Casimir bounds for spins 1/2 on a 12-site fragment of the kagome lattice

All 12 sites have spin s = 1/2. H = Σ J Sᵢ·Sⱼ over 16 bonds:
J = 1 on 1–3, 1–4, 2–5, 2–6, 3–4, 4–5, 4–7, 5–6, 5–7, 7–8, 7–9, 8–9, 9–10, 9–11, 10–11, 11–12
Bound E₀, the lowest of its 4096 energies, by splitting H into solvable pieces.

Bounds are rounded outwards (lower ones down, upper ones up). Gaps come from the printed bounds.

If H is a sum of pieces, E₀ is at least the sum of their lowest eigenvalues. S(A) sums the spins on the sites A, so S(A)² = Σ s(s+1) + 2Σ Sᵢ·Sⱼ. Two such spins of sizes a and b, coupled to c (written a ⊗ b → c), have S(A)·S(B) = [c(c+1) − a(a+1) − b(b+1)]/2. Images are under the 8 symmetries generated by (2 6) and (1 2)(3 6)(4 5).

Minimizing each bond, E₀ ≥ −16×(1/2)×(1/2 + 1) = −12. That would need S₄·S(1,3,5,7) = −4×0.75 = −3, below its minimum −1.5.

A star is a site with some of its neighbours. A linear program shares the couplings among stars:
  0.5 S₄·S(1,3,5,7) ≥ −0.5×(1/2)×(2 + 1) = −0.75; likewise S₅·S(2,4,6,7)
  0.5 S₇·S(4,8,9) ≥ −0.5×(1/2)×(3/2 + 1) = −0.625; likewise S₇·S(5,8,9)
  S₁₁·S(9,10,12) ≥ −(1/2)×(3/2 + 1) = −1.25
  0.5 S₁·S(3,4) ≥ −0.5×(1/2)×(1 + 1) = −0.5; likewise S₂·S(5,6), S₃·S(1,4) and S₆·S(2,5)
  S₉·S(8,10) ≥ −(1/2)×(1 + 1) = −1
Pairs in several pieces get their full J: 2×0.5 = 1 on 1–3, 1–4, 4–5, 4–7, 7–8, 7–9 (and pairs equivalent by symmetry). So E₀ ≥ −2×0.75 − 2×0.625 − 1.25 − 4×0.5 − 1 = −7. No weights do better: ⟨Sᵢ·Sⱼ⟩ = −0.75 on 1–3, 2–6, 4–5, 7–8, 9–10, 11–12; −0.25 on 1–4, 2–5, 3–4, 4–7, 5–6, 5–7, 7–9, 8–9, 9–11, 10–11 obeys all such inequalities at this energy. But it makes S(1,3,4)² = 2.25 + 2×(−0.75 − 2×0.25) = −0.25, below its minimum 0.75.

Adding triangles:
  0.5 S(1,3,4)² ≥ 0.5×(1/2)×(3/2) = 0.375; likewise S(2,5,6)²
  0.5 S(4,5,7)² ≥ 0.5×(1/2)×(3/2) = 0.375
  0.5 S(7,8,9)² ≥ 0.5×(1/2)×(3/2) = 0.375
  0.5 S(9,10,11)² ≥ 0.5×(1/2)×(3/2) = 0.375
  S₁₁·S₁₂ ≥ −(1/2)×(1/2 + 1) = −0.75
Subtract the squares' s(s+1) terms, 7.5×0.75 = 5.625. So E₀ ≥ 2×0.375 + 0.375 + 0.375 + 0.375 − 0.75 − 5.625 = −4.5.

Any state's mean energy bounds E₀ from above. A collinear state with 2, 3, 7, 11 down frustrates 1–4, 4–5, 5–6, 8–9, 9–10 and gives −11×0.25 + 5×0.25 = −1.5. In a coupled state Sᵢ acts as gᵢS(A) (projection theorem), with g = 1 at first. Joining A to B adds the energy K times the product S(A)·S(B), where K = Σ J gᵢgⱼ over the bonds between them:
  S₁ with S₃, 1/2 ⊗ 1/2 → 0: product (0 − 0.75 − 0.75)/2 = −0.75, K = 1, energy −0.75.
  S₁₁ with S₁₂, 1/2 ⊗ 1/2 → 0: product (0 − 0.75 − 0.75)/2 = −0.75, K = 1, energy −0.75.
  S₉ with S₁₀, 1/2 ⊗ 1/2 → 0: product (0 − 0.75 − 0.75)/2 = −0.75, K = 1, energy −0.75.
  S₄ with S₅, 1/2 ⊗ 1/2 → 0: product (0 − 0.75 − 0.75)/2 = −0.75, K = 1, energy −0.75.
  S₇ with S₈, 1/2 ⊗ 1/2 → 0: product (0 − 0.75 − 0.75)/2 = −0.75, K = 1, energy −0.75.
  S₂ with S₆, 1/2 ⊗ 1/2 → 0: product (0 − 0.75 − 0.75)/2 = −0.75, K = 1, energy −0.75.
So E₀ ≤ −6×0.75 = −4.5, with S = 0.

method | certified E₀ | relative gap to −4.5000
16 bonds | ≥ −12.0000 | 167%
+ 54 stars | ≥ −7.0000 | 56%
+ 5 triangles | ≥ −4.5000 | 0
SDP, ⟨O†O⟩ ≥ 0 for O linear in the spins (32 moments, <0.1 s) | ≥ −6.3751 | 42%
SDP, O quadratic (460 moments, 0.2 s) | ≥ −4.50001 | <0.001%
collinear | ≤ −1.5000 | 67%
coupled | ≤ −4.5000 | 0

The bounds meet: E₀ = −4.5 exactly, and the coupled state minimizes every piece of the last split at once.